Periodic minorants for the fluxonium potential 0.25φ² − 4 cos φ

A Josephson junction shunted by an inductor, at zero flux, has H = 4n² + V in units of its charging energy, with V = 0.25φ² − 4 cos φ. Here n = −i d/dφ, and φ runs over the whole line. Bound the two lowest levels, E₀ and E₁.

Bounds, including those on π² and E₁ − E₀, are rounded outwards (lower ones down, upper ones up). Gaps come from the printed numbers.

Replacing the cosine by −4 leaves an oscillator of frequency 2, so E₀ ≥ −3.00 and E₁ ≥ −1.00. To do better, take a whole number M, put z = cos(φ/M), and keep the first J of the positive terms in φ² = M²[2(1 − z) + (1/3)(1 − z)² + (4/45)(1 − z)³ + …], for |φ| ≤ πM. Neumann cuts at ±πM only lower the levels, so in each parity the lesser of the inner level and the least V outside is a lower bound. With M = 3, V > 18.05 outside, as π² > 9.8, and J = 1 gives V ≥ −16z³ + 7.5z + 4.5 inside. The inner problem's lowest even and odd states ψ have the sign of a factor G, so μₜ = ∫zᵗGψ dφ are moments of a positive measure (Handy and Bessis). Write (H − E)Gh(z) = GR, with primes for d/dz. Then ∫GRψ dφ = 0 is their recursion.
For E₀, with G = 1 and μ₀ = 1:
  R = ((4/9)z² − 4/9)h″ + (4/9)zh′ + (−16z³ + 7.5z + 4.5 − E)h
  −16μₜ₊₃ + 7.5μₜ₊₁ + [(1/18)(8t² + 81) − E]μₜ − (4/9)t(t − 1)μₜ₋₂ = 0
  μ₃ = (9 − 2E + 15μ₁)/32
  μ₄ = (89μ₁ − 18Eμ₁ + 135μ₂)/288
  μ₅ = (703 − 270E + 2025μ₁ + 3616μ₂ − 576Eμ₂)/9216
At E = −1.32,
  h = z⁷ − 1.6z⁵ + z⁴ + 0.3z³ + 0.2z² − 0.453z + 0.1906
  h′ = 7z⁶ − 8z⁴ + 4z³ + 0.9z² + 0.4z − 0.453
  h″ = 42z⁵ − 32z³ + 12z² + 1.8z + 0.4
  R = −16z¹⁰ + 33.1z⁸ + (5219/450)z⁷ − 16.8z⁶ − (93277/2250)z⁵ + (100931/4500)z⁴ + (351419/22500)z³ − (129803/18000)z² − (82811/37500)z + 2095907/2250000
R is positive for −1 < z < 1. As h > 0 too, the local energy E + R/h exceeds E, and E₀ > −1.32 (Barta).
For E₁, with G = sin(φ/6) and μ₀ = 1:
  R = ((4/9)z² − 4/9)h″ + ((8/9)z + 4/9)h′ + (−16z³ + 7.5z + 83/18 − E)h
  −16μₜ₊₃ + 7.5μₜ₊₁ + [(1/18)(8t² + 8t + 83) − E]μₜ + (4/9)tμₜ₋₁ − (4/9)t(t − 1)μₜ₋₂ = 0
  μ₃ = (83 − 18E + 135μ₁)/288
  μ₄ = (8 + 99μ₁ − 18Eμ₁ + 135μ₂)/288
  μ₅ = (733 − 270E + 2537μ₁ + 4192μ₂ − 576Eμ₂)/9216
At E = 3.5,
  h = z⁹ + z⁸ − 0.6z⁷ + z⁵ + 0.7z⁴ + 0.5z³ + 0.15z² + 0.1z + 0.2
  h′ = 9z⁸ + 8z⁷ − 4.2z⁶ + 5z⁴ + 2.8z³ + 1.5z² + 0.3z + 0.1
  h″ = 72z⁷ + 56z⁶ − 25.2z⁵ + 20z³ + 8.4z² + 3z + 0.3
  R = −16z¹² − 16z¹¹ + 17.1z¹⁰ + (875/18)z⁹ + (299/18)z⁸ − (2486/45)z⁷ − (2453/90)z⁶ + (5129/180)z⁵ + (2047/180)z⁴ − (2339/360)z³ − 1.75z² + 0.5z + 2/15
R is positive for −1 < z < 1, with minimum 0.011 at z ≈ 0.758. Also h > 0, so E₁ > 3.5.

The table has the best bounds found for other M and J too, each with an exactly checked h. Diagonalization guides the choice of M, E and the highest moment, and the times leave out the lower orders run first. The gap is from E₀'s lower bound to its best upper bound, which is given below, relative to E₁ − E₀ ≈ 4.91.

M | J | highest moment in either parity | E₀ ≥ | E₁ ≥ | gap | seconds
3 | 1 | 16 | −1.2443 | 3.603 | 0.0010 | 0.3
3 | 2 | 20 | −1.23961 | 3.6614 | 7.0×10⁻⁵ | 0.4
4 | 1 | 24 | −1.2421 | 3.638 | 5.8×10⁻⁴ | 0.5
4 | 3 | 32 | −1.239276 | 3.67039 | 2.2×10⁻⁶ | 0.9
5 | 4 | 32 | −1.23926565 | 3.670886 | 5.9×10⁻⁸ | 1
6 | 6 | 40 | −1.2392653693 | 3.67091244 | 1.4×10⁻⁹ | 3

For M = 4 and J = 3 the potential is (−1440z⁴ − 16z³ + 1548z² − 528z + 256)/45. Moments up to z⁴, z⁸, z¹², z¹⁶, z²⁰ and z²⁴ give E₀ ≥ −4.1, −1.84, −1.293, −1.2418, −1.239346 and −1.239276.

From above, a Gaussian of variance v, and φ times it, have the energies
  1/v + 0.25v − 4 exp(−0.5v)
  3/v + 0.75v − 4(1 − v) exp(−0.5v)

oscillator states of each parity | v | E₀ ≤ | E₁ ≤
1 | 1 | −1.176 | 3.751
4 | 1 | −1.23907 | 3.6773
12 | 1 | −1.2392653623 | 3.67091278
45 | 0.8 | −1.2392653623 | 3.67091278

So the best bounds put the transition energy E₁ − E₀ in [4.910177802, 4.910178150].